Weighted clusters for the spin-1/2 Heisenberg model on the J₁–J₂ face-centred cubic lattice, J = (1, 1)

Spins 1/2 sit on the infinite J₁–J₂ face-centred cubic lattice. Its 3D cell has one site (A), and A(1,0,0) is A shifted by (1,0,0) cells. Each cell's nine bonds form two symmetry classes:
class 1, J₁ = 1: A–A(1,0,0), A–A(0,1,0), A–A(0,0,1), A–A(1,−1,0), A–A(1,0,1), A–A(0,1,1) (first neighbours, making a connected net)
class 2, J₂ = 1: A–A(1,1,1), A–A(1,−1,1), A–A(1,−1,−1) (second neighbours, making separate nets)
H = Σ J Sᵢ·Sⱼ counts each bond once, with ħ = 1. Bound the ground-state energy per site, e.

Bounds are rounded outwards (lower ones down, upper ones up), and a tiny safety margin can shift even round values. Gaps and percentages come from the printed numbers.

Let c₁, c₂ be the means of ⟨S·S⟩ over each class. Then e = 6c₁ + 3c₂. Adding angular momenta shows 6c₂ ≥ −2 on a six-arm star (A, A(1,1,1), A(1,−1,1), A(1,−1,−1), A(−1,1,1), A(−1,1,−1), A(−1,−1,−1)) and 8c₁ + 2c₂ ≥ −3/2 on a 5-site simplex (A, A(1,0,0), A(0,0,−1), A(1,−1,0), A(0,−1,−1)). Multiplying by 0.25 and 0.75 and summing gives e ≥ −1.6250.

Any state bounds e from above. These repeat a unit along the given cell vectors, perhaps with commuting or disjoint gates on top, so that interval arithmetic can evaluate them on the infinite lattice.
optimized unit | repeated by | e ≤
two unentangled spins | (1,0,0) (0,1,2) (0,1,0) | −0.75 + 10⁻⁶
two spins with 18 commuting gates exp(−iθSᶻSᶻ), one a bond, in local axes | (1,0,0) (0,1,2) (0,1,0) | −0.9280
one 16-site cluster | (3,0,1) (1,−2,1) (0,2,2) | −0.8456
one 16-site cluster joined by four 4-site gates | (3,0,1) (1,−2,1) (0,2,2) | −0.8769

For Anderson's cluster bound, spread one cell's total couplings, 6 for c₁ and 3 for c₂, over the matching terms in a cluster, to make an operator W. Averaged over its symmetry copies, ⟨W⟩ = e in the ground state, so e ≥ λ for its lowest eigenvalue λ. The weights can be tuned, and other terms added with weights that cancel over equivalent places, since neither changes that average. These are six of 50 clusters tried with tuned weights, each the best trade-off of bound and simplicity in its size range, except V, picked as a weaker contrast:
I, a tetrahedron: A, A(1,0,0), A(0,−1,−1), A(1,−1,−1)
II, a tetrahedron with four of its 36 neighbours: A, A(1,0,0), A(0,0,−1), A(0,−1,−1), A(1,−1,0), A(1,−1,−1), A(−1,1,0), A(−1,1,−1)
III, a 6-site simplex with five of its 38 neighbours: A, A(1,0,0), A(0,0,−1), A(1,−1,0), A(0,−1,−1), A(1,−1,−1), A(−1,−2,−2), A(−1,−1,−1), A(0,−2,−1), A(−1,−1,−2), A(0,−2,−2)
IV, a class-1 tetrahedron with nine of its 36 neighbours: A, A(1,0,0), A(0,1,0), A(0,0,−1), A(0,1,1), A(0,1,−1), A(0,−1,−1), A(1,1,0), A(1,−1,0), A(1,0,1), A(1,0,−1), A(1,1,1), A(1,−1,−1)
V, A with twelve of its 18 neighbours: A, A(1,0,0), A(−1,0,0), A(0,1,0), A(0,−1,0), A(0,0,1), A(0,0,−1), A(1,−1,0), A(−1,1,0), A(1,0,1), A(−1,0,−1), A(0,1,1), A(0,−1,−1)
VI, a class-1 tetrahedron with twelve of its 36 neighbours: A, A(1,0,0), A(0,1,0), A(0,0,−1), A(1,1,0), A(1,−1,0), A(−1,1,0), A(1,0,1), A(1,0,−1), A(−1,0,−1), A(0,1,1), A(0,1,−1), A(0,−1,−1), A(1,1,1), A(1,−1,−1), A(−1,1,−1)

The table has certified lower bounds on e, with the number of free weights in brackets. The gap is from a row's best bound to the best trial state's energy, relative to that energy's magnitude, 0.9280.
cluster | sites | bonds by class | equal weights | tuned weights | added pair terms | added four-site terms | gap | seconds
I | 4 | 4+2 | −2.2501 | none free | none free | none free | 142% | <0.1
II | 8 | 15+5 | −1.7265 | −1.5628 (8) | none free | −1.5187 (31) | 64% | 0.3
III | 11 | 24+10 | −1.5719 | −1.5090 (4) | none free | −1.5060 (12) | 62% | 0.4
IV | 13 | 36+9 | −1.5851 | −1.3289 (8) | −1.3250 (12) | not run | 43% | 2
V | 13 | 36+12 | −1.5374 | −1.5195 (1) | none free | −1.5182 (4) | 64% | 1
VI | 16 | 48+12 | −1.4675 | −1.3159 (3) | −1.3155 (4) | not run | 42% | 22
On VI, tuned weights close 28% of the gap from −1.4675 and added pair terms 0.074%. The 11 sites of III beat the 13 of V by 0.0122.

Number the sites of VI from 1 to 16. Each row's terms share its weight evenly.
for | terms | equal weight | mean in a ground state of that W | tuned weight
c₁ | 1–2, 1–3, 1–4, 2–3, 2–4, 3–4 | 0.75 | −0.046 | 1.78
c₁ | 1–6, 1–7, 1–8, 1–10, 1–11, 1–13, 2–5, 2–6, 2–8, 2–9, 2–14, 2–15, 3–5, 3–7, 3–11, 3–12, 3–14, 3–16, 4–9, 4–10, 4–12, 4–13, 4–15, 4–16 | 3 | 0.050 | 3.097
c₁ | 5–9, 5–12, 6–13, 6–15, 7–10, 7–16, 8–11, 8–14, 9–12, 10–16, 11–14, 13–15 | 1.5 | −0.165 | 1.042
c₁ | 5–14, 6–8, 7–11, 9–15, 10–13, 12–16 | 0.75 | −0.270 | 0.081
c₂ | 1–14, 1–15, 1–16, 2–11, 2–12, 2–13, 3–8, 3–9, 3–10, 4–5, 4–6, 4–7 | 3 | −0.377 | 3
Equal weights let c₁ be −0.270 on 5–14 but 0.050 on the equivalent 1–6. Tuning gives these two terms the weights 0.014 and 0.13, and both means become −0.023 in a mixture of the tuned W's lowest states. For total Sᶻ = 2, 3, 4, 5, 6, W's lowest levels are −1.3158, −1.3158, −1.3158, −0.8881, −0.2334, and no other sector goes below the least of them. With these rounded weights, interval Cholesky factorization proves W ≥ −1.3159, so e ≥ −1.3159.

The best lower bound is the table's entry for VI with added pair terms, whose certificate isn't printed. So −1.3155 ≤ e ≤ −0.9280, which is 0.1780 to 0.5655 below the unentangled state's −0.75.
uncertified mean | optimum of cluster VI | best trial state | difference × coefficient in e
c₁ | −0.0230 | −0.0146 | 0.0504
c₂ | −0.3925 | −0.2802 | 0.3369
The last column adds up to 0.3873, which differs from cluster VI's gap of 0.3875 owing to rounding.

Retuning cluster IV, without added terms, at other values of J₂ gives these bounds, beside its uncertified means:
J₂ | e ≥ | c₁ | c₂
0.25 | −0.8589 | −0.15 | 0.09
0.5 | −0.8466 | −0.11 | −0.13
0.75 | −1.0495 | −0.04 | −0.35
1.25 | −1.6239 | −0.02 | −0.40
1.5 | −1.9254 | −0.02 | −0.40
2 | −2.5373 | −0.01 | −0.41
Used as a trial state at another J₂, the original ground state has energy e + (3c₂)(J₂ − 1), which can't be below that row's bound. Since e ≤ −0.9280, J₂ = 2 gives c₂ ≥ (−2.5373 + 0.9280)/3 ≥ −0.537 and J₂ = 0.5 gives c₂ ≤ (−0.8466 + 0.9280)/(−1.5) ≤ −0.054.